Density-matrix bounds for nitrosyl cyanide (NCNO) as the C–N1 bond stretches, (6e, 6o)

The model geometry is planar Cs, with these bond lengths in Å: N1–O 1.20; C–N1 1.31; C–N2 1.16. Angles: O–N1–C 130°, N2–C–N1 162°. Dihedral: O–N1–C–N2 180°. From there C–N1 is set to r = 1.31, 1.6, 1.9, 2.2, 2.6 and 3.3 Å, the pieces moving rigidly. At each point H is the Coulomb Hamiltonian of 6 electrons in the 6 natural orbitals of a ¹A′ CASSCF/cc-pVDZ solution, with 11 inner orbitals (10 a′, 1 a″) kept full. This finite model is defined by its integrals in double precision, and its lower bounds say nothing about the continuum.

Orbitals at 1.31 Å (Cs labels; main atomic weights):
1 (a′): σ(C–N1); N1 2p 54%, C 2p 26%
2 (a′): σ(N1–O); O 2p 55%, N1 2p 36%
3 (a″): π(N1–O); O 2p 55%, N1 2p 42%
4 (a″): π*(N1–O); N1 2p 51%, O 2p 43%
5 (a′): σ*(N1–O); O 2p 32%, N1 2p 27%, N1 2s 22%
6 (a′): σ*(C–N1); N1 2p 33%, C 2s 27%, C 2p 19%

E(r) is H's lowest singlet eigenvalue, in millihartree (mEh) from −221.485 hartree. The correlation energy will mean its depth below the restricted Hartree–Fock solution of H that is reached from Φ, the closed-shell determinant of these orbitals with most weight in that state. How do the lower bounds hold up along this path, and do MP2 or coupled cluster fall below them?

Energy bounds are rounded outwards (lower ones down, upper ones up), and MP2, CCSD and CCSD(T) energies towards E. The bounds' gaps, and the percentages that follow, come from the printed numbers.

⟨H⟩ is linear in the one- and two-electron density matrices (the moments), so its minimum under conditions that every state obeys is a lower bound, here certified in interval arithmetic. The minimizing moments are called the optimum. With annihilators a, occupations n = a†a and their total N, ⟨B†B⟩ ≥ 0 for any linear combination B of monomials aa (D), a†a† (Q) or a†a (G). For aaa (T1) or a†aa (T2), the three-electron terms cancel in ⟨B†B + BB†⟩ ≥ 0. The moments are spin-invariant, and obey the sum rules ⟨X(N − 6)⟩ = ⟨XS_z⟩ = 0 for X = 1 or a†a.

Full CI gives the trial state Ψ (¹A′), which is numerically exact, so the gaps below are the lower bounds' own slack.
r | natural occupations | weight of Φ | correlation energy | E ≤
1.31 Å | 1.98 1.97 1.91 0.09 0.03 0.01 | 0.93 | 117 | −117.218
1.6 Å | 1.97 1.96 1.91 0.09 0.04 0.03 | 0.92 | 131 | −113.985
1.9 Å | 1.97 1.91 1.88 0.12 0.09 0.03 | 0.88 | 146 | −90.696
2.2 Å | 1.97 1.91 1.76 0.24 0.09 0.03 | 0.83 | 165 | −73.887
2.6 Å | 1.97 1.91 1.52 0.48 0.09 0.03 | 0.72 | 199 | −57.999
3.3 Å | 1.97 1.91 1.18 0.82 0.09 0.03 | 0.56 | 259 | −48.606

Lower bounds, with each gap as a share of the correlation energy:
r | DQ | DQG | DQG+T1 | DQG+T1+T2
1.31 Å | −456 (290%) | −123.13 (5.1%) | −119.122 (1.6%) | −117.557 (0.29%)
1.6 Å | −509 (302%) | −120.83 (5.2%) | −116.33 (1.8%) | −114.416 (0.33%)
1.9 Å | −454 (249%) | −97.09 (4.4%) | −93.08 (1.6%) | −91.109 (0.28%)
2.2 Å | −423 (212%) | −79.82 (3.6%) | −76.27 (1.4%) | −74.274 (0.23%)
2.6 Å | −406 (175%) | −64.00 (3.0%) | −60.38 (1.2%) | −58.366 (0.18%)
3.3 Å | −409 (139%) | −54.66 (2.3%) | −50.66 (0.79%) | −48.967 (0.14%)
mean seconds | 0.09 | 0.2 | 0.3 | 1.2

Next is the DQG optimum, uncertified. An eigenvalue is the least value of a condition's mean square over B with coefficients of norm 1 (– if above −10⁻⁵).
r | DQG gap | largest difference from Ψ's occupations | T1 eigenvalue | T2 eigenvalue | gap closed by T1
1.31 Å | 5.912 | 0.0084 | −0.0039 | −0.0058 | 68%
1.6 Å | 6.845 | 0.0095 | −0.0061 | −0.0086 | 66%
1.9 Å | 6.394 | 0.012 | −0.0087 | −0.013 | 63%
2.2 Å | 5.933 | 0.014 | −0.0098 | −0.016 | 60%
2.6 Å | 6.001 | 0.015 | −0.016 | −0.024 | 60%
3.3 Å | 6.054 | 0.016 | −0.017 | −0.026 | 66%

At 1.31 Å, Ψ has the leading weights |222000⟩ 0.934, |220200⟩ 0.037, |211110⟩ 0.013 (digits are occupations of that point's natural orbitals, in order). The DQG optimum violates T2, for example on orbitals 3 [π(N1–O)], 4 [π*(N1–O)] and 5 [σ*(N1–O)]. Take B₁ = a†₅↓a₄↑a₃↓ and B₂ = a†₅↑a₄↑a₃↑ (braces are anticommutators).
rounded mean of | Ψ | DQG
{B₁†, B₁} = n₃↓n₄↑(1−n₅↓) + (1−n₃↓)(1−n₄↑)n₅↓ = n₅↓ + n₃↓n₄↑ − n₃↓n₅↓ − n₄↑n₅↓ | 0.0047 | 0.0022
{B₂†, B₂} = n₃↑n₄↑(1−n₅↑) + (1−n₃↑)(1−n₄↑)n₅↑ | 0.0018 | 0.0011
{B₁†, B₂} = −[n₄↑ + (1−n₄↑)]a†₃↓a†₅↑a₅↓a₃↑ = −a†₃↓a†₅↑a₅↓a₃↑ | −0.0019 | −0.0028
In the last column the cross term's size exceeds the Cauchy–Schwarz limit √(0.0022×0.0011) = 0.0016. For B = B₁ + B₂, ⟨B†B + BB†⟩ = 0.0022 + 0.0011 − 2×0.0028 = −0.0023, against 0.0027 in Ψ. Alone, this 2×2 block gives E ≥ −123.11, closing 0.3% of the gap.

That optimum also violates T1, for example on orbitals 2 [σ(N1–O)], 3 [π(N1–O)] and 5 [σ*(N1–O)]. Take B₁ = a₅↓a₃↑a₂↑ and B₂ = a₅↑a₃↓a₂↑.
rounded mean of | Ψ | DQG
{B₁†, B₁} = n₂↑n₃↑n₅↓ + (1−n₂↑)(1−n₃↑)(1−n₅↓) = 1 − n₂↑ − n₃↑ − n₅↓ + n₂↑n₃↑ + n₂↑n₅↓ + n₃↑n₅↓ | 0.0049 | 0.0032
{B₂†, B₂} = n₂↑n₃↓n₅↑ + (1−n₂↑)(1−n₃↓)(1−n₅↑) | 0.0021 | 0.0006
{B₁†, B₂} = [n₂↑ + (1−n₂↑)]a†₃↑a†₅↓a₅↑a₃↓ = a†₃↑a†₅↓a₅↑a₃↓ | 0.0019 | 0.0028
In the last column the cross term's size exceeds the Cauchy–Schwarz limit √(0.0032×0.0006) = 0.0014. For B = B₁ − B₂, ⟨B†B + BB†⟩ = 0.0032 + 0.0006 − 2×0.0028 = −0.0018, against 0.0032 in Ψ. Alone, this 2×2 block gains next to nothing.

At 1.6 Å, where the DQG gap is largest in mEh, Ψ has the leading weights |222000⟩ 0.920, |220200⟩ 0.037, |202020⟩ 0.015. The DQG optimum violates T2, for example on orbitals 2 [σ(C–N1)], 3 [π(N1–O)], 4 [π*(N1–O)] and 5 [σ*(C–N1)]. Take B₁ = a†₂↓a₃↓a₃↑ and B₂ = a†₅↑a₄↑a₃↑.
rounded mean of | Ψ | DQG
{B₁†, B₁} = (1−n₂↓)n₃↑n₃↓ + n₂↓(1−n₃↑)(1−n₃↓) = n₂↓ − n₂↓n₃↑ − n₂↓n₃↓ + n₃↑n₃↓ | 0.0569 | 0.0595
{B₂†, B₂} = n₃↑n₄↑(1−n₅↑) + (1−n₃↑)(1−n₄↑)n₅↑ | 0.0018 | −0.0002
{B₁†, B₂} = [n₃↑ + (1−n₃↑)]a†₃↓a†₅↑a₄↑a₂↓ = a†₃↓a†₅↑a₄↑a₂↓ | 0.0066 | 0.0132
The last column's −0.0002 for B₂ is already impossible, and the cross term makes it worse. For B = B₁ − 3B₂, ⟨B†B + BB†⟩ = 0.0595 − 9×0.0002 − 6×0.0132 = −0.0215, against 0.0335 in Ψ. Alone, this 2×2 block gives E ≥ −120.54, closing 4.2% of the gap.

That optimum also violates T1, for example on orbitals 2 [σ(C–N1)], 3 [π(N1–O)], 4 [π*(N1–O)] and 5 [σ*(C–N1)]. Take B₁ = a₅↑a₃↓a₃↑ and B₂ = a₄↑a₃↑a₂↓.
rounded mean of | Ψ | DQG
{B₁†, B₁} = n₃↑n₃↓n₅↑ + (1−n₃↑)(1−n₃↓)(1−n₅↑) = 1 − n₃↑ − n₃↓ − n₅↑ + n₃↑n₃↓ + n₃↑n₅↑ + n₃↓n₅↑ | 0.0563 | 0.0597
{B₂†, B₂} = n₂↓n₃↑n₄↑ + (1−n₂↓)(1−n₃↑)(1−n₄↑) | 0.0015 | −0.0002
{B₁†, B₂} = −[n₃↑ + (1−n₃↑)]a†₃↓a†₅↑a₄↑a₂↓ = −a†₃↓a†₅↑a₄↑a₂↓ | −0.0066 | −0.0132
The last column's −0.0002 for B₂ is already impossible, and the cross term makes it worse. For B = B₁ + 3B₂, ⟨B†B + BB†⟩ = 0.0597 − 9×0.0002 − 6×0.0132 = −0.0213, against 0.0302 in Ψ. Alone, this 2×2 block gives E ≥ −120.66, closing 2.5% of the gap.

At 3.3 Å, Ψ has the leading weights |222000⟩ 0.557, |220200⟩ 0.385, |202020⟩ 0.021. The DQG optimum violates T2, for example on orbitals 2 [π(N1–O)], 3 [σ(C–N1)], 4 [σ*(C–N1)] and 5 [π*(N1–O)]. Take B₁ = a†₃↓a₂↓a₂↑ and B₂ = a†₄↑a₅↑a₂↑.
rounded mean of | Ψ | DQG
{B₁†, B₁} = n₂↑n₂↓(1−n₃↓) + (1−n₂↑)(1−n₂↓)n₃↓ = n₃↓ + n₂↑n₂↓ − n₂↑n₃↓ − n₂↓n₃↓ | 0.409 | 0.413
{B₂†, B₂} = n₂↑(1−n₄↑)n₅↑ + (1−n₂↑)n₄↑(1−n₅↑) | 0.002 | −0.001
{B₁†, B₂} = [n₂↑ + (1−n₂↑)]a†₂↓a†₄↑a₅↑a₃↓ = a†₂↓a†₄↑a₅↑a₃↓ | 0.020 | 0.059
The last column's −0.001 for B₂ is already impossible, and the cross term makes it worse. For B = B₁ − 5B₂, ⟨B†B + BB†⟩ = 0.413 − 25×0.001 − 10×0.059 = −0.202, against 0.259 in Ψ. Alone, this 2×2 block, the better of two tried, gives E ≥ −54.53, closing 2.1% of the gap.

MP2, CCSD (iterated from the CISD amplitudes) and CCSD(T) are floating-point values for the same H, on the restricted Hartree–Fock solution that Φ relaxes to. A value below a lower bound is marked with the first rung that shows it. Unmarked values lie above E.
r | HOMO–LUMO gap (hartree) | MP2 | CCSD | CCSD(T)
1.31 Å | 0.77 | −98.8 | −116.37 | −116.54
1.6 Å | 0.78 | −90.7 | −112.95 | −113.24
1.9 Å | 0.63 | −56.1 | −89.75 | −90.07
2.2 Å | 0.47 | −27.4 | −73.13 | −73.41
2.6 Å | 0.34 | 6.9 | −57.49 | −57.69
3.3 Å | 0.21 | 33.5 | −48.10 | −49.07 < DQG+T1+T2
CCSD(T) is below this H's exact energy at 3.3 Å, by at least −48.967 − (−49.07) = 0.103 mEh (0.040% of the correlation energy).

One point's lower bound and another's upper bound enclose E(3.3 Å) − E(1.31 Å), which the trial energies put at 68.612.
conditions | at least | at most | width over that
DQG | −54.66 − (−117.218) = 62.558 | −48.606 − (−123.13) = 74.524 | 17%
DQG+T1 | −50.66 − (−117.218) = 66.558 | −48.606 − (−119.122) = 70.516 | 5.8%
DQG+T1+T2 | −48.967 − (−117.218) = 68.251 | −48.606 − (−117.557) = 68.951 | 1.0%
DQG+T1 proves that 1.31 Å is the lowest of these points in this orbital space, whereas DQG cannot rule out 1.6 Å.